Using the spin of an open shell in a 2-RDM bound: 8 electrons in 6 orbitals of triplet formaldonitrone with its C–N bond stretched to 1.60 Å

Triplet formaldonitrone (CH₃NO, SMILES C=[NH+][O-]), with its C–N bond stretched from 1.39 to 1.60 Å. Bond lengths in Å: N–O 1.29. We keep 8 electrons in 6 localized ROHF/6-31G orbitals of the triplet, and freeze the other 16. Filled in the mean field: 1 = σ(C–N), 2 = π(N–O), 3 = p(O). Half filled: 4 = p(C), 5 = π*(N–O). Empty: 6 = σ*(C–N).

H = Σ h_pq E_pq + ½ Σ (pq|rs)(E_pq E_rs − δ_qr E_ps), where E_pq = a_p†a_q + b_p†b_q, and a and b annihilate up and down electrons. Our bounds are for this finite model, defined by these rounded integrals, with h_pq = h_qp, (pq|rs) = (qp|rs) = (rs|pq) and all others zero. Repulsion integrals under 12 were replaced by their mean field. All energies are in millihartree.
h11 = −3767, h22 = −3585, h33 = −3584, h44 = −2460, h55 = −3447, h66 = −2901, h12 = 14, h13 = 103, h14 = 73, h15 = 8, h16 = 389, h23 = −1, h24 = −16, h25 = 116, h34 = 45, h36 = 24, h45 = 3, h46 = −49, h56 = 15
(11|11) = 687, (11|22) = 480, (11|33) = 303, (11|44) = 430, (11|55) = 355, (11|66) = 626, (22|22) = 571, (22|33) = 426, (22|44) = 269, (22|55) = 485, (22|66) = 443, (33|33) = 775, (33|44) = 216, (33|55) = 632, (33|66) = 294, (44|44) = 571, (44|55) = 229, (44|66) = 472, (55|55) = 650, (55|66) = 337, (66|66) = 629
(12|12) = 37, (14|14) = 25, (15|15) = 15, (16|16) = 168, (25|25) = 139, (26|26) = 19, (35|35) = 31, (36|36) = 12, (46|46) = 30
(11|12) = −15, (11|14) = −12, (11|15) = 17, (11|16) = −67, (11|25) = 103, (11|36) = 30, (11|46) = 16, (22|13) = −14, (22|14) = −14, (22|16) = −127, (22|24) = 13, (22|25) = 66, (22|46) = 15, (33|12) = 15, (33|13) = −12, (33|14) = −16, (33|15) = −18, (33|16) = −52, (33|25) = −152, (33|34) = −36, (33|36) = −58, (33|56) = −13, (44|13) = 14, (44|14) = 15, (44|15) = 12, (44|16) = 101, (44|24) = −12, (44|25) = 34, (44|34) = 17, (44|36) = 27, (44|56) = 12, (55|14) = −15, (55|15) = −17, (55|16) = −76, (55|24) = 12, (55|25) = −114, (55|34) = −25, (55|36) = −37, (55|56) = −12, (66|12) = −13, (66|15) = 15, (66|16) = −18, (66|25) = 88, (66|36) = 32
(12|15) = 19, (12|25) = −16, (12|26) = −22, (12|56) = −14, (13|16) = 16, (14|16) = 12, (14|46) = 23, (15|26) = −13, (16|25) = −42, (23|35) = −16, (25|34) = 13, (25|36) = 27

A singlet trial state has energy at most −16215.564, which is proved. Our target is to show that the energy E of the lowest triplet is higher. The variational 2-RDM (two-electron reduced density matrix) lower bound, or bootstrap, is a semidefinite program. Its unknowns are the one- and two-body moments (expectation values), and it minimizes ⟨H⟩ under conditions that the true state meets. The moments that it finds, the minimizer, need not be those of any state. They can be taken real, and averaged over spin rotations. For an open shell, averaging over rotations makes the program smaller but the bound weaker. We start with the sum rules ⟨N⟩ = 8, ⟨E_pq N⟩ = 8⟨E_pq⟩ and ⟨S²⟩ = 2, and with ⟨O†O⟩ ≥ 0 for every O that removes two electrons (the P condition), adds two (Q) or moves one (G). Our plan from the start is to take the state with Sz = S in place of the average over rotations. In the first step we compare that with some cheap conditions. At each later step we try further conditions, going on to larger ones, up to a limit, if none gains much. We shortlist them by their results, and from that list keep the cheapest that meets the target, or else the cheapest that gains at least nine tenths as much as the best.

For orbital 1, say, α1 = a1†a1, β1 = b1†b1, α1′ = 1 − α1, n1 = E11, m1 = 2 − n1, q1 = n1 − 1, S1 is its spin, and s1 and d1 project on single and double occupation. A configuration lists the number of electrons in each orbital. The upper bound comes from a trial state, here the lowest triplet eigenvector, at −16215.489. Its main configurations, with their weights rounded down, are 222110 97.8%, 022112 1.1%, 211121 0.33%, 122111 0.25%, 112121 0.13%, 211220 0.11%. Numbers are computed in floating point unless they are called proved. Proved bounds are rounded outwards. Unproved energies and gains can be off by 1 in their last digit, as we round them so that they add up. Working uses the printed numbers, an expectation value given without working uses the unrounded moments, and a 0 may be a small number rounded.

Step 1. P, Q and G give −16219.454, which leaves a gap of 3.965. We show a few of the moments, rounded, in units of 10⁻⁴. We mostly pick ones that differ a lot from the trial state's, or that a test below depends on.
moment | meaning | trial state | minimizer
d6 | σ*(C–N) doubly occupied | 116 | 156
q4 | excess electrons in p(C) | 15 | 68
s4 | p(C) singly occupied | 9981 | 9925
m1n6 | holes in σ(C–N) times electrons in σ*(C–N) | 496 | 631
S1·S4 | spin correlation of σ(C–N) and p(C) | −17 | 8
S4·S6 | spin correlation of p(C) and σ*(C–N) | −2 | 26
E61 | an electron from σ(C–N) to σ*(C–N) | 100 | 96
Against the trial state, the minimizer changes the terms of H that move no electrons by +6.98. Among the others, it saves most on moving an electron from σ(C–N) to σ*(C–N) (−3.17), then a pair from σ(C–N) to σ*(C–N) (−2.44), then two electrons from σ(C–N) and π(N–O) to π*(N–O) and σ*(C–N) (−1.70).

In this step we search separately for inequalities that involve the total spin, and reserve up to two numbered tests for them, even if other kinds of test promise more. To find the other numbered tests, we scan thousands of simple inequalities at the minimizer, and pick a few that it breaks, favouring short ones with a large estimated gain.

(1) While p(C) holds one electron, the other orbitals have spin ½ or 3/2, to make 1 in all. Then S4·S = ½(S² + S4² − (S − S4)²) is 1 or −½. So S4·S ≤ s4.
⟨S4·S⟩ = ⟨¾ s4 + S1·S4 + S2·S4 + S3·S4 + S4·S5 + S4·S6⟩ = ¾(9925) + 8 + 8 + (−1) + 2463 + 26 ≈ 9948
⟨s4 − S4·S⟩ = 9925 − 9948 = −23, which is impossible. The trial state gives 34. Mixing in 23/57 ≈ 40% of the trial state would repair it, so alone it can close at most that much of the gap.

Erdahl's T2 condition is ⟨O†O + OO†⟩ ≥ 0 for any sum O of products of a creator followed by two annihilators. The three-body terms cancel.
(2) This tests the amplitude for moving an electron from σ(C–N) to σ*(C–N) with the T2 operators u = a4†a1a6, v = b4†a1b1 and w = b4†a6b6, writing (u,v) for ⟨u†v + vu†⟩.
(u,u) = ⟨α1α4′α6 + α1′α4α6′⟩ = ⟨α6 + α1′α4 − α1′α6 − α4α6⟩ = 180 + 75 − 159 − 99 = −3, which is already impossible
(v,v) = ⟨α1β1β4′ + α1′β1′β4⟩ = ⟨1 − α1′ − β1′ − β4 + α1′β1′ + α1′β4 + β1′β4⟩ = 10000 − 161 − 161 − 5034 + 146 + 81 + 75 = 4946
(w,w) = ⟨β4′α6β6 + β4α6′β6′⟩ = ⟨β4 − β4α6 − β4β6 + α6β6⟩ = 5034 − 82 − 99 + 156 = 5009
(u,v) = ⟨a6†b4†b1a4⟩ = −367
(u,w) = ⟨−a4†b6†b4a1⟩ = 367
(v,w) = ⟨a6†b6†b1a1⟩ = −1122
For O = 18u + v − w, (O,O) = 324(−3) + 4946 + 5009 + 36(−367) − 36(367) − 2(−1122) = −15197, which is impossible. The trial state gives 5387.

(3) W = S3·S6 − S4·S6 vanishes unless σ*(C–N) has an unpaired electron. If only orbital 3 has one too, W ≥ −¾, and if only 4 has, W ≥ −¼. If both have, W is 0 in the quartet and ±½√3 in the doublets. So, rounding down, W ≥ −⅞ s6.
⟨⅞ s6 + S3·S6 − S4·S6⟩ = ⅞(48) + (−39) − 26 = −23, which is impossible. The trial state gives 46.

T1 is like T2, but for products of three annihilators. Braces limit O to some orbitals. Three sets in braces give the orbitals for each of O's three factors. Doublet or quartet limits O to that spin. We can ask that a few orbitals have a positive reduced density matrix, with only the electron numbers and spins that the other orbitals can complete. Its higher moments are new unknowns, shared with any other condition on those orbitals.
A condition's cost is its number of Lagrange multipliers: one for an equation or inequality, and r(r + 1)/2 for each spin block with r rows, which makes 2034 for P, Q and G. Its least eigenvalue is that of its matrix at the current minimizer, in the moments' units, with a row for each distinct product of operators. Its gain is the rise in the bound when we add it and solve again. A density matrix has a row for each allowed state. Higher moments are chosen to make the least eigenvalue as large as possible, even where kept conditions share them.
Instead of averaging over rotations, we can take the member |ψ⟩ of the multiplet with Sz = S. Its up and down moments are then separate unknowns, the sum rules say that N↑ − 5, N↓ − 3 and S₊ = Σ a_p†b_p annihilate it, and each block has one change in Sz instead of one spin.
To search for good orbitals for a type of condition, we estimate the gains of many choices, solve with up to three of the most promising, and list the best. Other candidates may just take the orbitals of a numbered test. In all we solve with 11 conditions, and list 10.
condition | cost | least eigenvalue | gain
(1) alone | 1 | – | 0.017
(2) with any coefficients | 6 | −47 | 0.798
(1) for every choice of orbitals | 6 | – | 0.037
doublet T1 on {1,4,6} | 36 | −76 | 0.947
density matrix of {3,4,6} | 77 | −3.0 | 0.282
(3) for every choice of orbitals | 120 | – | 0.104
quartet T1 | 210 | −4.1 | 0.008
density matrices of {1,3,6}, {1,4,6} and {3,4,6} | 231 | −13 | 2.076
T2 on {1,3,4,6}†{4}{1,3,6} | 378 | −96 | 1.203
P, Q and G for Sz = S | 5772 | – | 3.558
Taking Sz = S gains most in this table, but we put a low cap on the others' cost. Adding all of T1 instead would gain 1.729 at a cost of 2695. As planned, we take Sz = S from now on, and the gap falls to 0.407.

Step 2. The unit is now 10⁻⁵.
moment | meaning | trial state | minimizer
m1q5 | holes in σ(C–N) times excess electrons in π*(N–O) | 150 | 567
q5n6 | excess electrons in π*(N–O) times electrons in σ*(C–N) | 490 | 920
α3 − β3 | spin density of p(O) | 107 | 246
α4 − β4 | spin density of p(C) | 99477 | 99337
E61E52 | electrons from σ(C–N) to σ*(C–N) and from π(N–O) to π*(N–O) | 4532 | 4942

Spin-resolved P, Q and G count only the part of O|ψ⟩ whose spin equals its Sz = M ≥ 0. With O′ = [S₊, O] and O″ = [S₊, O′], its squared norm is ⟨O†O⟩ − ⟨O′†O′⟩/(2M + 2) + ⟨O″†O″⟩/(2(2M + 2)(2M + 3)).
(4) O = 2 b2†b5† − b3†b5† leads to M = 0, and has O′ = 2 b2†a5† − b3†a5† + 2 a2†b5† − a3†b5† and O″ = 4 a2†a5† − 2 a3†a5†.
⟨O†O⟩ = ⟨4 β2′ + β3′ − 4 β2′β5 − β3′β5 + 4 b3†b2 − 4 b3†b2β5⟩ = 4(702) + 488 − 4(688) − 430 + 4(−35) − 4(−15) = 34
⟨O′†O′⟩ = ⟨4 α2′ + 4 β2′ + α3′ + β3′ − 4 β2′α5 − 4 α2′β5 − 8 a2†b5†b2a5 − β3′α5 − α3′β5 − 2 a3†b5†b3a5 + 4 a3†a2 + 4 b3†b2 + 4 a5†b3†b5a2 − 4 b3†b2α5 − 4 a3†a2β5 + 4 a3†b5†b2a5⟩ = 4(54) + 4(702) + 242 + 488 − 4(701) − 4(30) − 8(−1) − 488 − 191 − 2(0) + 4(0) + 4(−35) + 4(0) − 4(−35) − 4(1) + 4(−1) = 151
⟨O″†O″⟩ = ⟨16 α2′ + 4 α3′ − 16 α2′α5 − 4 α3′α5 + 16 a3†a2 − 16 a3†a2α5⟩ = 16(54) + 4(242) − 16(54) − 4(242) + 16(0) − 16(0) = 0
So the part with that spin has a squared norm proportional to 12⟨O†O⟩ − 6⟨O′†O′⟩ + ⟨O″†O″⟩ = 12(34) − 6(151) + 0 = −498, which is impossible. The trial state gives 409. So alone it can close at most 498/907 ≈ 55% of the gap.

(5) X = β1′ + β2′ − β5 takes integer values, so X(X − 1) ≥ 0.
⟨½X(X − 1)⟩ = ⟨β5 + β1′β2′ − β1′β5 − β2′β5⟩ = 754 + 150 − 297 − 688 = −81, which is impossible. The trial state gives 2.6.

(6) This tests the amplitude for moving two electrons from σ(C–N) and π*(N–O) to π(N–O) and σ*(C–N) with the T2 operators u = b6†b2b5, v = a2†b2a3 and w = a1†a2b2.
(u,u) = ⟨β2β5β6′ + β2′β5′β6⟩ = ⟨β5 − β2′β5 + β2′β6 − β5β6⟩ = 754 − 688 + 268 − 405 = −71, which is already impossible
(v,v) = ⟨α2′β2α3 + α2β2′α3′⟩ = ⟨α2′ − α2′β2′ − α2′α3′ + β2′α3′⟩ = 54 − 24 − 0 + 190 = 220
(w,w) = ⟨α1′α2β2 + α1α2′β2′⟩ = ⟨α1′ − α1′α2′ − α1′β2′ + α2′β2′⟩ = 1330 − 0 − 160 + 24 = 1194
(u,v) = ⟨a3†b6†b5a2⟩ = −60
(u,w) = ⟨−a2†b6†b5a1⟩ = −167
(v,w) = 0
For O = 7u + 2v + w, (O,O) = 49(−71) + 4(220) + 1194 + 28(−60) + 14(−167) + 4(0) = −5423, which is impossible. The trial state gives 401.

T2′ extends T2 by letting each of its two squares add its own single annihilators, on any of the same orbitals, to O. A triangle inequality says that the probabilities of an occupation pattern on three spin orbitals and of its opposite have a nonnegative sum.
We solve with 16 conditions, and list 12. From a long list like this one we also drop some at random, but never the best of all.
condition | cost | least eigenvalue | gain
(4) alone | 1 | – | 0.006
(6) alone | 1 | – | 0.042
(5) for every choice of orbitals | 20 | – | 0.032
T1 on {1,3,6} | 92 | −59 | 0.050
density matrix of {1,2,5} | 116 | – | 0.025
density matrices of {1,3,6}, {1,5,6}, {2,5,6} and {3,5,6} | 464 | – | 0.163
T2 on {1,2,6}†{2}{2,3,5} | 504 | −109 | 0.051
all triangle inequalities | 880 | −82 | 0.033
spin-resolved P | 906 | 2.3 | 0.000
spin-resolved Q | 906 | −25 | 0.046
T2′ on {6}†{2,5}{1,2,3,6} | 1112 | −104 | 0.067
spin-resolved G | 3960 | −38 | 0.104
We keep the density matrices of {1,3,6}, {1,5,6}, {2,5,6} and {3,5,6}, and the gap falls to 0.244.

Step 3. The unit is now 10⁻⁶.
moment | meaning | trial state | minimizer
m2 | holes in π(N–O) | 6772 | 7271
m3 | holes in p(O) | 5651 | 6613
α3 − β3 | spin density of p(O) | 1067 | 1800
α4 − β4 | spin density of p(C) | 994766 | 994011
E61E52 | electrons from σ(C–N) to σ*(C–N) and from π(N–O) to π*(N–O) | 45324 | 47803

(7) X = α2′ + β2′ + β3′ − β5 takes integer values, so X(X − 1) ≥ 0.
⟨½X(X − 1)⟩ = ⟨β5 + α2′β2′ + α2′β3′ + β2′β3′ − α2′β5 − β2′β5 − β3′β5⟩ = 7095 + 213 + 10 + 3069 − 252 − 6586 − 3617 = −68, which is impossible. The trial state gives 129.

We solve with 16 conditions, and list 12.
condition | cost | least eigenvalue | gain
(7) for every choice of orbitals | 60 | – | 0.002
density matrix of {2,3,5} | 116 | – | 0.036
T2 on {1,2} | 116 | 739 | 0.000
T2′ on {1,4}†{5}{2,4} | 440 | −56 | 0.001
density matrices of {1,2,3}, {1,2,4}, {1,2,5} and {2,4,5} | 464 | – | 0.035
T1 on {1,2,3,6} | 620 | −237 | 0.033
spin-resolved Q | 906 | −105 | 0.023
spin-resolved P | 906 | 0 | 0.000
T1 on {1,2,3,4,6} | 2660 | −359 | 0.089
T1 on {4,5}{1,4,6}{1,2,3,4} | 2660 | −288 | 0.033
T2 on {1,2,3,5,6}†{1,4,6}{1,4,6} | 3900 | −415 | 0.019
spin-resolved G | 3960 | −130 | 0.038
We keep T1 on {1,2,3,4,6}, and the gap falls to 0.155.

Step 4. The unit is now 10⁻⁵.
moment | meaning | trial state | minimizer
m3 | holes in p(O) | 565 | 631
s5 | π*(N–O) singly occupied | 99355 | 99305
α3 − β3 | spin density of p(O) | 107 | 159
α5 − β5 | spin density of π*(N–O) | 99355 | 99303
E61E52 | electrons from σ(C–N) to σ*(C–N) and from π(N–O) to π*(N–O) | 4532 | 4712
Against the trial state, the minimizer changes the terms of H that move no electrons by +0.507. Among the others, it saves most on moving two electrons from σ(C–N) and π(N–O) to π*(N–O) and σ*(C–N) (−0.114), then a pair from σ(C–N) to σ*(C–N) (−0.105), then an electron from π(N–O) to π*(N–O) (−0.101).

We solve with 11 conditions, and list 8.
condition | cost | least eigenvalue | gain
density matrices of {1,2,3}, {1,2,4}, {1,2,5} and {1,2,6} | 464 | – | 0.000
T1 on {1,2,5,6} | 620 | −10 | 0.004
spin-resolved Q | 906 | −8.1 | 0.012
spin-resolved P | 906 | 0 | 0.000
T2 on {1,2,3} | 1422 | 5.0 | 0.000
spin-resolved G | 3960 | −3.8 | 0.011
T2 on {1,2,3,5,6}†{4,5}{2,3,4,5} | 7960 | −2.9 | 0.001
all of T1 | 8610 | −25 | 0.092
We keep all of T1, and the gap falls to 0.063.

That meets the target. All three spin-resolved conditions, in place of our additions, would leave 0.271. Leaving out each addition in turn would lose 0.003, 0.000 and 0.092. So T1 on {1,2,3,4,6}, the costliest that the target can spare, could now be dropped, which would save 2660 and leave a gap of 0.063. For comparison, P, Q and G for Sz = S would leave 0.066 with all of T1 at a cost of 8610, or 0.000 with all of T2′ at a cost of 109632.

For the conditions that we kept, the Lagrange multipliers write H as a constant plus terms with nonnegative expectation values (a sum-of-squares certificate, too long to print). Rounding them and the trial state, checking in exact arithmetic and rounding the result outwards proves −16215.552 ≤ E ≤ −16215.488.
Evaluating the certificate in the trial state shows where the remaining gap is, rounded so as to add up: 0.008 in Q, 0.029 in G, 0.002 in the density matrices of {1,3,6}, {1,5,6}, {2,5,6} and {3,5,6} and 0.024 in all of T1. The other conditions have under 0.001 each.

So the lowest triplet lies above the lowest singlet.